Casimir inequalities for the spin-(½, 1, ½) Heisenberg trimerized chain

Each cell n ∈ ℤ has spins aₙ, bₙ and cₙ of lengths ½, 1 and ½ (ħ = 1), and

H = Σₙ [2 (aₙ·bₙ + bₙ·cₙ) + cₙ·aₙ₊₁].

Bound the ground-state energy per cell, e, in exact rationals by adding angular momenta.

Bounds and percentage ranges are rounded outwards (lower ends down, upper ends up), but a fraction's decimal after ≈ is rounded to the nearest. The gap and percentages come from the printed bounds.

Averaged over n, let x = ⟨aₙ·bₙ + bₙ·cₙ⟩/2 and y = ⟨cₙ·aₙ₊₁⟩, so that e = 4x + y. A block here is two groups of spins, with one coupling inside each and one between them. The pairs in a group of total length A add up to [A(A + 1) − Σs(s + 1)]/2, and groups of lengths A ≥ B have a scalar product in [−B(A + 1), AB]. A block's lowest level, averaged over its images under the lattice's symmetries, is a linear inequality on the means, and a linear program combines these.

Single bonds give x ≥ −1 and y ≥ −3/4, so e ≥ −4 − 3/4 = −19/4 = −4.75.

Blocks of three spins:
- c₁·(b₁ + a₂) ≥ −½×(3/2 + 1), so x + y ≥ −5/4 (the last optimum had −7/4).
Then e = 3x + (x + y) ≥ −3 − 5/4 = −17/4 = −4.25. An optimal point is x = −1, y = −1/4. Such blocks of four, five or six gain nothing in x and y alone.

All two-group blocks of up to six among seven consecutive spins (ordered a₁, b₁, c₁, a₂, …), with 12 unknowns, stay at −17/4.

From above, take products of blocks in which two groups at full length are coupled to their least total spin. The projection theorem gives the moments, and a bond between blocks has their product. Periods of 1, 2 and 3 cells were searched.
- Single spins, repeated every two cells: point a₁, c₁, b₂ up and b₁, a₂, c₂ down. Then x = −1/2 and y = −1/4, so e ≤ −9/4 = −2.25.
- Pairs, repeated every two cells: couple b₁ with a₁ to total spin ½, pointing up, so that ⟨a₁·b₁⟩ = −1, ⟨bᶻ₁⟩ = 2/3 and ⟨aᶻ₁⟩ = −1/6; likewise b₂ with c₂, pointing down; point a₂ up and c₁ down. Then x = (−2×1 − 2×1/3)/4 = −2/3 and y = (−1/4 − 1/36)/2 = −5/36, so e ≤ −101/36 ≈ −2.8056.
- Up to five spins, repeated every cell: couple a₁ + c₁ (spin 1) with b₁ to a singlet, so that, for example, ⟨a₁·b₁⟩ = −1. Then x = −1 and y = 0, so e ≤ −4.

Numerically, weighted clusters of 11 spins certify e ≥ −4.04128 (0.3 s for the best cluster tried), and a matrix-product state of bond dimension 32 certifies e ≤ −4.04098 (0.7 s). The gap between the rational bounds −17/4 and −4 is 0.250, about 6.2% of |e| ≈ 4.04098. By the numerical bounds, the rational lower bound's own error is 83 to 84% of that gap.

The matrix-product state has x = −0.9888 and y = −0.0856 (uncertified). Its excess over −17/4 is the sum of each inequality's slack times its multiplier:

inequality | slack | multiplier | product
x ≥ −1 | 0.0112 | 3 | 0.0336
x + y ≥ −5/4 | 0.1756 | 1 | 0.1756

These products, from the rounded means, add up to 0.2092.

With coupling J on the y bonds, e = 4x + Jy. The inequalities above give:

J | optimal x, y | e ≥
0 to 4 | −1, −1/4 | −4 − (1/4)J
4 to 8 | −1/2, −3/4 | −2 − (3/4)J